Spin-3/2 Ising model on the rectangular lattice, with J₁, J₂, J₃, J₄, h and D

The infinite rectangular lattice consists of the integer points (x, y), with metric R² = x² + 2y². Each site has a doubled spin S = ±1 or ±3, and H = Σ J SᵢSⱼ + Σ D Sᵢ² − Σ h Sᵢ, counting each pair once, with couplings labelled by symmetry class.

class | R² | example | pairs per site
1 | 1 | (0,0) to (1,0) | 1
2 | 2 | (0,0) to (0,1) | 1
3 | 3 | (0,0) to (1,1) | 2
4 | 4 | (0,0) to (2,0) | 1

Bound the ground-state energy per site, E₀, for (J₁, J₂, J₃, J₄, h, D) = (6, 3, 1, 1, 67, 1), (6, 2, 2, 1, 35, 4), (−8, −5, 3, 3, 3, 3), (−10, −2, 9, 11, 108, −1), (20, 3, −8, 21, 193, 28), (20, 8, 6, −2, 131, 8) and (−6, 1, 1, 6, 1, 6).

With spatial averages M = ⟨S⟩, Q = ⟨S²⟩ and C = ⟨SᵢSⱼ⟩, the energy per site is E = J₁C₁ + J₂C₂ + 2J₃C₃ + J₄C₄ − hM + DQ. An inequality that holds in every state of a small cluster can be averaged over all the cluster's symmetry images. That makes it a linear constraint on these moments in any configuration, periodic or not. Below, a, b, c, … are the values on a cluster's sites, in order, and brackets give the classes of their pairs. Each step adds a constraint that the last optimum violates, and minimizes E again. The steps were picked from a wider search, with the final certificate known.

For (6, 3, 1, 1, 67, 1), E = −67M + Q + 6C₁ + 3C₂ + 2C₃ + C₄. Term by term, E ≥ −308 at the moments (M, Q, C₁, C₂, C₃, C₄) = (3, 1, −9, −9, −9, −9).
On the site a (0,0), ⟨(a−2)²⟩ = 4 − 4M + Q ≥ 1, as the sum is odd, so L₁ = 3 − 4M + Q ≥ 0. It was −8 at the last optimum; now linear programming gives E ≥ −300 at (3, 9, −9, −9, −9, −9).
On (0,0), (1,0) [in class 1], −3a − 3b + ab ≥ −9 in all 4² states, so L₂ = 9 − 6M + C₁ ≥ 0. It was −18; now E ≥ −192 at (3, 9, 9, −9, −9, −9).
On (0,0), (0,1) [in class 2], −3a − 3b + ab ≥ −9 in all 4² states, so L₃ = 9 − 6M + C₂ ≥ 0. It was −18; now E ≥ −138 at (3, 9, 9, 9, −9, −9).
On (0,0), (1,1) [in class 3], −3a − 3b + ab ≥ −9 in all 4² states, so L₄ = 9 − 6M + C₃ ≥ 0. It was −18; now E ≥ −108 at (1, 1, −3, −3, −3, −9).
On (0,0), (2,0) [in class 4], −3a − 3b + ab ≥ −9 in all 4² states, so L₅ = 9 − 6M + C₄ ≥ 0. It was −6; now E ≥ −107 at (0, 1, −9, −9, −9, −9).
On the rectangle a (0,0), b (1,0), c (0,1), d (1,1) [ab, cd in class 1; ac, bd in 2; ad, bc in 3], ⟨(a+b+c+d−7)²⟩ = 49 − 56M + 4Q + 4C₁ + 4C₂ + 4C₃ ≥ 1, so L₆ = 12 − 14M + Q + C₁ + C₂ + C₃ ≥ 0. It was −14; now E ≥ −183/2 at (3/2, 9, 0, 0, 0, 0).
The certificate is E + 183/2 = (19/4)L₂ + (7/4)L₃ + (3/4)L₄ + L₅ + (5/4)L₆ + (1/4)(9 − Q), in which no term is negative. From above, a search of periodic cells suggests S = −3 where x + 2y ≡ 0 mod 4; otherwise S = +3 (4-site cell). Per cell SᵢSⱼ sums to 0 over 4, 0 over 4, 0 over 8 and 0 over 4 pairs, which matches the optimum, so E₀ = −183/2.
Relative to the ordering energy (a uniformly random configuration’s energy minus this one’s), 5 + 183/2 = 193/2, the gap went 224%, 216%, 104%, 48%, 17%, 16%, 0, and dropping one constraint reopens it to 50% (L₂), 11% (L₃), 4.7% (L₄), 13% (L₅) or 16% (L₆). For general couplings the multipliers are (h − 2J₁ − 6J₂ − 12J₃ − 6J₄)/4 on L₂, (h − 6J₁ − 2J₂ − 12J₃ − 6J₄)/4 on L₃, (h − 6J₁ − 6J₂ − 4J₃ − 6J₄)/4 on L₄, J₄ on L₅, (6J₁ + 6J₂ + 12J₃ + 6J₄ − h)/4 on L₆ and (6J₁ + 6J₂ + 12J₃ + 6J₄ − h − 4D)/4 on (9 − Q). Varying D alone, the proof holds for D ≤ 5/4. Above 5/4 the structure is beaten by S = −1 where x + 2y ≡ 0 mod 4; otherwise S = +3 (4-site cell), with moments (2, 7, 3, 3, 3, 3).

For (6, 2, 2, 1, 35, 4), E = −35M + 4Q + 6C₁ + 2C₂ + 4C₃ + C₄. With L₁ to L₆, E ≥ −85 at (0, 1, −9, 5, −9, −9).
On the sites of L₂, (a+b−1)² ≥ 1 gives L₇ = −2M + Q + C₁ ≥ 0. It was −8; now E ≥ −69 at (0, 9, −9, −3, −9, −9).
On (0,0), (1,0), (2,0) [ab, bc in 1; ac in 4], −6a − 12b − 6c + 3b² + 4ab + 2ac + 4bc ≥ −27 in all 4³ states, so L₈ = 27 − 24M + 3Q + 8C₁ + 2C₄ ≥ 0. It was −36; now E ≥ −567/10 at (−1/2, 13/5, −18/5, −9, −9, −9).
On the sites of L₆, ⟨(a+b+c+d−3)²⟩ = 9 − 24M + 4Q + 4C₁ + 4C₂ + 4C₃ ≥ 1, so L₉ = 2 − 6M + Q + C₁ + C₂ + C₃ ≥ 0. It was −14; now E ≥ −173/5 at (0, 9/5, −9/5, 7, −9, −9).
On a (−1,0), b (0,0), c (1,0), d (0,1) [ab, bc in 1; bd in 2; ad, cd in 3; ac in 4], ⟨(a+b+c+d−3)²⟩ = 9 − 24M + 4Q + 4C₁ + 2C₂ + 4C₃ + 2C₄ ≥ 1, so L₁₀ = 4 − 12M + 2Q + 2C₁ + C₂ + 2C₃ + C₄ ≥ 0. It was −16; now E ≥ −63/2 at (1/2, 7, −6, 6, −6, 6).
The certificate is E + 63/2 = (1/8)L₂ + (7/4)L₄ + (5/8)L₇ + (3/8)L₈ + (7/4)L₉ + (1/4)L₁₀. Take S = −3 where x + 2y ≡ 0 mod 4; S = −1 for 2; otherwise S = +3 (4-site cell). Per cell SᵢSⱼ sums to −24 over 4, 24 over 4, −48 over 8 and 24 over 4 pairs, which matches the optimum, so E₀ = −63/2.
Relative to the ordering energy, 20 + 63/2 = 103/2, the gap went 104%, 73%, 49%, 6.0%, 0, and dropping one constraint reopens it to 0.29% (L₂), 5.8% (L₄), 4.9% (L₇), 2.9% (L₈), 6.8% (L₉) or 6.0% (L₁₀). The simpler choice of S = +3 where x ≡ 0 mod 2; otherwise S = −1 (2-site cell) has moments (1, 5, −3, 5, −3, 5), so the certificate's nonzero term is L₈ = 4, and it lies (3/8)·4 = 3/2 above the lower bound.

For (−8, −5, 3, 3, 3, 3), E = −3M + 3Q − 8C₁ − 5C₂ + 6C₃ + 3C₄. With L₁ to L₁₀, E ≥ −195 at (0, 1, 9, 9, −9, −9).
On the sites of L₄, (a+b−1)² ≥ 1 gives L₁₁ = −2M + Q + C₃ ≥ 0. It was −8; now E ≥ −180 at (−3, 3, 9, 9, −9, −9).
On the sites of L₂, (a−b+1)² ≥ 1 gives L₁₂ = Q − C₁ ≥ 0. It was −6; now E ≥ −171 at (0, 9, 9, 9, −9, −9).
On the sites of L₈, −ab + ac − bc ≥ −9 in all 4³ states, so L₁₃ = 9 − 2C₁ + C₄ ≥ 0. It was −18; now E ≥ −117 at (0, 9, 9, 9, −9, 9).
On the sites of L₆, ⟨(a−b−c+d+1)²⟩ = 1 + 4Q − 4C₁ − 4C₂ + 4C₃ ≥ 1, so L₁₄ = Q − C₁ − C₂ + C₃ ≥ 0. It was −18; now E ≥ −211/4 at (−5/12, 9, 0, 0, −9, −9).
On (0,0), (2,0), (1,1) [ac, bc in 3; ab in 4], ab + ac + bc ≥ −9 in all 4³ states, so L₁₅ = 9 + 2C₃ + C₄ ≥ 0. It was −18; now E ≥ −45 at (0, 9, 0, 9, 0, −9).
The certificate is E + 45 = (1/2)L₅ + (3/2)L₁₃ + 5L₁₄ + (1/2)L₁₅ + 2(9 − Q) + (1/2)(9 + C₄). Take S = −3 where x ≡ 0, 1 mod 4; otherwise S = +3 (4-site cell). Per cell SᵢSⱼ sums to 0 over 4, 36 over 4, 0 over 8 and −36 over 4 pairs, which matches the optimum, so E₀ = −45.
Relative to the ordering energy, 15 + 45 = 60, the gap went 250%, 225%, 210%, 120%, 13%, 0, and dropping one constraint reopens it to 7.5% (L₅), 45% (L₁₃), 120% (L₁₄) or 13% (L₁₅). For general couplings the multipliers are h/6 on L₅, (J₂ − J₁)/2 on L₁₃, −J₂ on L₁₄, (J₂ + 2J₃)/2 on L₁₅, −J₂ − D on (9 − Q) and (3J₁ − 6J₂ − 6J₃ + 6J₄ − h)/6 on (9 + C₄). Varying J₃ alone, the proof holds for 5/2 ≤ J₃ ≤ 7/2.

For (−10, −2, 9, 11, 108, −1), E = −108M − Q − 10C₁ − 2C₂ + 18C₃ + 11C₄. With L₁ to L₁₅, E ≥ −240 at (1, 9, 3, 3, −3, −3).
On a (−1,0), b (0,0), c (1,0), d (0,1), add these lines, whose means follow the arrows:
  3b − 3(a + c + d) → −6M
  −(ab + bc) → −2C₁
  −bd → −C₂
  ad + cd → 2C₃
  ac → C₄
Over 4⁴ states the least sum is −18, so L₁₆ = 18 − 6M − 2C₁ − C₂ + 2C₃ + C₄ ≥ 0. It was −6; now E ≥ −228 at (1, 9, 3, −3, −3, −3).
The certificate is E + 228 = (34/3)L₄ + (14/3)L₅ + 3L₁₃ + (4/3)L₁₅ + 2L₁₆ + (9 − Q). Take S = −3 where x + 3y ≡ 0, 1 mod 6; otherwise S = +3 (6-site cell). Per cell SᵢSⱼ sums to 18 over 6, −18 over 6, −36 over 12 and −18 over 6 pairs, which matches the optimum, so E₀ = −228.
Relative to the ordering energy, −5 + 228 = 223, the gap went 5.4%, 0, and dropping one constraint reopens it to 4.9% (L₄), 14% (L₅), 2.4% (L₁₅) or 5.4% (L₁₆). Dropping just L₁₃ costs nothing. As M = 1 − (1/9)L₄ − (1/18)L₅ + (1/18)L₁₅, any configuration within ε of E₀ has 1 − (1/84)ε ≤ M ≤ 1 + (1/24)ε.

For (20, 3, −8, 21, 193, 28), E = −193M + 28Q + 20C₁ + 3C₂ − 16C₃ + 21C₄. With L₁ to L₁₆, E ≥ −361 at (1, 1, 1, −3, 9, −3).
On the sites of L₃, (a+b−3)² ≥ 1 gives L₁₇ = 4 − 6M + Q + C₂ ≥ 0. It was −4; now E ≥ −349 at (1, 1, 1, 1, 9, −3).
On the sites of L₈, (a+b+c−4)² ≥ 1 gives L₁₈ = 15 − 24M + 3Q + 4C₁ + 2C₄ ≥ 0. It was −8; now E ≥ −320 at (0, 1, 0, −5, 9, −9).
On the sites of L₁₅, (a+b−c−2)² ≥ 1 gives L₁₉ = 3 − 4M + 3Q − 4C₃ + 2C₄ ≥ 0. It was −48; now E ≥ −175 at (2, 5, 3, 4, 4, 3).
On the sites of L₁₀, ⟨(2a+b+2c−d−7)²⟩ = 49 − 56M + 10Q + 8C₁ − 2C₂ − 8C₃ + 8C₄ ≥ 1, so L₂₀ = 24 − 28M + 5Q + 4C₁ − C₂ − 4C₃ + 4C₄ ≥ 0. It was −3; now E ≥ −171 at (5/3, 5, 2, 1, 10/3, 1).
On the straight row a (−1,0), b (0,0), c (1,0), d (2,0), add:
  −9d − 14(b + c) − 15a → −52M
  2a² + b² + c² + d² → 5Q
  2(ab + bc) + cd → 5C₁
  3ac + 2bd → 5C₄
Over 4⁴ states the least sum is −45, so L₂₁ = 45 − 52M + 5Q + 5C₁ + 5C₄ ≥ 0. It was −5/3; now E ≥ −169 at (5/3, 5, 5/3, 1, 11/3, 5/3).
The certificate is E + 169 = (7/2)L₃ + (16/15)L₆ + (5/3)L₁₈ + (27/10)L₁₉ + (47/30)L₂₀ + (6/5)L₂₁. Take S = −1 where 2x + 3y ≡ 0 mod 6; S = +1 for 1, 5; otherwise S = +3 (6-site cell). Per cell SᵢSⱼ sums to 10 over 6, 6 over 6, 44 over 12 and 10 over 6 pairs, which matches the optimum, so E₀ = −169.
Relative to the ordering energy, 140 + 169 = 309, the gap went 62%, 58%, 49%, 1.9%, 0.65%, 0, and dropping one constraint reopens it to 1.5% (L₃), 1.4% (L₁₈), 1.6% (L₁₉), 0.52% (L₂₀) or 0.65% (L₂₁). Dropping just L₆ costs nothing. As C₃ = 11/3 − (1/2)L₃ − (2/45)L₆ + (11/36)L₁₈ + (17/60)L₁₉ − (49/90)L₂₀ + (1/5)L₂₁, any configuration within ε of E₀ has 11/3 − (49/141)ε ≤ C₃ ≤ 11/3 + (11/60)ε.

For (20, 8, 6, −2, 131, 8), E = −131M + 8Q + 20C₁ + 8C₂ + 12C₃ − 2C₄. With L₁ to L₂₁, E ≥ −178 at (0, 9, −9, 7, −9, 9).
On the rectangle a (0,0), b (1,0), c (0,1), d (1,1), add:
  −3(a + b + c + d) → −12M
  ab + cd → 2C₁
  ac + bd → 2C₂
  ad + bc → 2C₃
Over 4⁴ states the least sum is −18, so L₂₂ = 9 − 6M + C₁ + C₂ + C₃ ≥ 0. It was −2; now E ≥ −343/2 at (1/2, 7, −6, 6, −6, 9).
On the sites of L₅, (a−b+1)² ≥ 1 gives L₂₃ = Q − C₄ ≥ 0. It was −2; now E ≥ −335/2 at (1/2, 7, −6, 6, −6, 7).
The certificate is E + 335/2 = (35/4)L₂ + 4L₄ + (13/4)L₇ + (11/4)L₉ + (21/4)L₂₂ + 2L₂₃. Take S = −3 at (0,0); S = −1 at (0,1); otherwise S = +3, with periods (2,0), (0,2) (4-site cell). Per cell SᵢSⱼ sums to −24 over 4, 24 over 4, −48 over 8 and 28 over 4 pairs, which matches the optimum, so E₀ = −335/2.
Relative to the ordering energy, 40 + 335/2 = 415/2, the gap went 5.1%, 1.9%, 0, and dropping one constraint reopens it to 14% (L₂), 0.72% (L₄), 0.88% (L₉), 5.1% (L₂₂) or 1.9% (L₂₃). Dropping just L₇ costs nothing. The simpler choice of S = −3 where x ≡ 0 mod 2; otherwise S = +3 (2-site cell) has moments (0, 9, −9, 9, −9, 9), so the certificate's nonzero term is L₉ = 2, and it lies (11/4)·2 = 11/2 above the lower bound.

For (−6, 1, 1, 6, 1, 6), E = −M + 6Q − 6C₁ + C₂ + 2C₃ + 6C₄. With L₁ to L₂₃, E ≥ −54 at (−3, 1, 0, −9, 0, −9).
On the sites of L₃, (a+b−1)² ≥ 1 gives L₂₄ = −2M + Q + C₂ ≥ 0. It was −2; now E ≥ −52 at (−3, 1, 0, −7, 0, −9).
On the sites of L₈, (2a−b+2c)² ≥ 1 gives L₂₅ = −1 + 9Q − 8C₁ + 8C₄ ≥ 0. It was −64; now E ≥ −301/17 at (−40/17, 73/17, 73/17, −9, −73/17, −7/17).
On the sites of L₁₅, (a+b+c)² ≥ 1 gives L₂₆ = −1 + 3Q + 4C₃ + 2C₄ ≥ 0. It was −104/17; now E ≥ −47/3 at (−4/3, 19/3, 2, −9, −2, −5).
On a cluster of 5 sites, optimized weights (not listed), checked on all 4⁵ states, give L₂₇ = 405 + 81Q − 164C₁ + 126C₄ ≥ 0. It was −40; now E ≥ −833/57 at (−4/3, 19/3, 18/19, −9, −28/19, −115/19).
On the sites of L₃, (a+b+1)² ≥ 1 gives L₂₈ = 2M + Q + C₂ ≥ 0. It was −16/3; now E ≥ −757/57 at (0, 19/3, 18/19, −19/3, −28/19, −115/19).
On the sites of L₁₅, (2a+2b+c)² ≥ 1 gives L₂₉ = −1 + 9Q + 8C₃ + 8C₄ ≥ 0. It was −80/19; now E ≥ −13 at (0, 29/5, 9/5, −29/5, −9/5, −23/5).
The certificate is E + 13 = (3/4)L₂₄ + (1/15)L₂₅ + (11/30)L₂₆ + (1/30)L₂₇ + (1/4)L₂₈ + (1/15)L₂₉. Take S = −1 where 2x + 5y ≡ 0, 4 mod 10; S = +1 for 5, 9; S = −3 for 1, 2, 3; otherwise S = +3 (10-site cell). Per cell SᵢSⱼ sums to 18 over 10, −58 over 10, −36 over 20 and −46 over 10 pairs, which matches the optimum, so E₀ = −13.
Relative to the ordering energy, 30 + 13 = 43, the gap went 95%, 91%, 11%, 6.2%, 3.8%, 0.65%, 0, and dropping one constraint reopens it to 1.7% (L₂₄), 2.1% (L₂₅), 5.2% (L₂₆), 3.1% (L₂₇), 3.7% (L₂₈) or 0.65% (L₂₉). The simpler choice of S = −3 where x + 2y ≡ 0, 1 mod 4; otherwise S = +3 (4-site cell) has moments (0, 9, 0, −9, 0, −9), so the certificate's nonzero terms are L₂₅ = 8, L₂₆ = 8 and L₂₉ = 8, and it lies (1/15)·8 + (11/30)·8 + (1/15)·8 = 4 above the lower bound.

The searches whose results were kept took 1 s.